Bounds from concavity in the t–J–V model on the stub chain at n = 1/3

Spin-½ electrons move on an infinite one-dimensional lattice with sites A, B and C in each cell, and the operators c are projected so that no site is doubly occupied. Each cell's bonds, with the far end's cell offset in brackets, are of two types:
  α (backbone): A–B, B–A(1), with t = 1, V = 0.5, J = 1
  β (stubs): A–C, with t = 0.7, V = 0.35, J = 0.49
Coordination numbers are 3 for A, 2 for B, and 1 for C.

  H = Σ_bonds [−t T_ij + V n_i n_j + J(S_i·S_j − (1/4) n_i n_j)],

with T_ij = Σ_σ (c†_iσ c_jσ + h.c.), n_i = n_i↑ + n_i↓ and S_i the spin at i. There are n = 1/3 electrons per site, or 1 per cell, and e is the ground-state energy per site. Let x = 0.7 be the hopping on the β bonds. What do energy bounds at other values of x prove about w = ⟨∂H/∂x⟩ per site, in any ground state at x = 0.7?

Bounds on e and w are rounded outwards (lower ones down, upper ones up). Gaps come from the printed numbers.

Here w = −(1/3)⟨T_ij on β bonds⟩, averaged over equivalent terms. The ground state at x = 0.7 is a trial state at any other x, so e(x) ≤ e(0.7) + (x − 0.7)w. A lower bound at a larger x therefore limits w from below, and one at a smaller x from above.

Lower bounds come from Anderson's argument. In a symmetry-averaged state equivalent terms have equal means, so one cell of H − μ Σ n_i has the same mean as any cluster operator h with the same total coefficient for each type of term. That mean is at least the lowest level of h over all particle numbers. The coefficients are optimized on the sites A0 B0 A1 B1 C1, and then on B0 A1 B1 C1 A2 B2 C2 A3 B3 C3, there with T_ij and S_i·S_j allowed on further pairs, in 7 s a point. Sites are named by position, so B1 is site B of cell 1. Upper bounds are from matrix-product states of bond dimension up to 56. The gap between the two is given relative to the energy that the upper bound gains over uncorrelated sites, filled at random.

At x = 0.7, with sites numbered from 1 as listed, the coefficients on five sites, at μ = −1.03, round to
  h = −0.52 T_12 − 1.09 T_23 − 0.39 T_34 − 0.7 T_35 + 0.76 S_1·S_2 + 0.87 S_2·S_3 + 0.37 S_3·S_4 + 0.49 S_3·S_5 + 0.05 n_1 n_2 − 0.11 n_2 n_3 + 0.56 n_3 n_4 + 0.2275 n_3 n_5 + 0.39 n_1 + 0.64 n_3 + 1.01 n_2 + 0.02 n_4 + 1.03 n_5.
With 0, 1, 2, … electrons the lowest levels are about 0.00, −0.685, −0.683, −0.25, 0.70, 2.67. The proved minimum gives e ≥ [−0.6848 − 1.03]/3 = −0.5716. A separate certificate, not shown, has less rounded coefficients, and its own minimum over all particle numbers gives −0.5710.

At x = 1.4, the coefficients on five sites, at μ = −1.3, round to
  h = −0.5 T_12 − 1.04 T_23 − 0.46 T_34 − 1.4 T_35 + 0.72 S_1·S_2 + 0.82 S_2·S_3 + 0.46 S_3·S_4 + 0.49 S_3·S_5 + 0.09 n_1 n_2 − 0.04 n_2 n_3 + 0.45 n_3 n_4 + 0.2275 n_3 n_5 + 0.3 n_1 + n_3 + 1.19 n_2 + 0.11 n_4 + 1.3 n_5.
The levels are about 0.00, −0.790, −0.795, −0.41, 0.64, 3.49. The proved minimum gives e ≥ [−0.7948 − 1.3]/3 ≥ −0.6983. A separate certificate with less rounded coefficients gives −0.6980.

The table's other lower bounds, including all those on 10 sites, come from separate certificates that are not shown. Unless stated otherwise, what follows uses the better lower bound in each row.
x | lower bound, 5 sites | lower bound, 10 sites | upper bound | uncorrelated sites | gap
0 | −0.5150 | −0.4649 | – | – | –
0.175 | −0.5191 | −0.4700 | – | – | –
0.35 | −0.5308 | −0.4837 | −0.4701 | 0.0269 | 2.7%
0.525 | −0.5484 | −0.5039 | – | – | –
0.7 | −0.5710 | −0.5291 | −0.5184 | 0.0269 | 2.0%
1.05 | −0.6281 | −0.5918 | – | – | –
1.4 | −0.6980 | −0.6678 | −0.6628 | 0.0269 | 0.72%
2.1 | −0.8663 | −0.8473 | – | – | –
2.8 | −1.0599 | −1.0481 | – | – | –

The chords from x = 0.7 are:
  to 0: w ≤ (−0.5184 + 0.4649)/0.7 ≤ −0.076
  to 0.175: w ≤ (−0.5184 + 0.4700)/0.525 ≤ −0.092
  to 0.35: w ≤ (−0.5184 + 0.4837)/0.35 ≤ −0.099
  to 0.525: w ≤ (−0.5184 + 0.5039)/0.175 ≤ −0.082
  to 1.05: w ≥ (−0.5918 + 0.5184)/0.35 ≥ −0.210
  to 1.4: w ≥ (−0.6678 + 0.5184)/0.7 ≥ −0.214
  to 2.1: w ≥ (−0.8473 + 0.5184)/1.4 ≥ −0.235
  to 2.8: w ≥ (−1.0481 + 0.5184)/2.1 ≥ −0.253
So −0.210 ≤ w ≤ −0.099, from x = 1.05 and 0.35. The trial state has −0.166 (uncertified). With five sites the range is −0.249 to −0.004. The short chord to 0.525 is not the best, and over so small a step the gap 0.0107 amounts to 0.061 in w.

At x = 0.35 the best chords go to 0.7 and 0: w ≥ (−0.5291 + 0.4701)/0.35 ≥ −0.169 and w ≤ (−0.4701 + 0.4649)/0.35 ≤ −0.014, against −0.106 in the trial state.
At x = 1.4 the best chords go to 2.1 and 1.05: w ≥ (−0.8473 + 0.6628)/0.7 ≥ −0.264 and w ≤ (−0.6628 + 0.5918)/0.35 ≤ −0.202, against −0.239 in the trial state.
Thus w falls by at least 0.033 from x = 0.35 to 1.4. Concavity also fills in the table: e(0.875) is at least the average of −0.5291 and −0.5918, so at least −0.5605, and at most −0.5184 + 0.175 × (−0.099) ≤ −0.5357.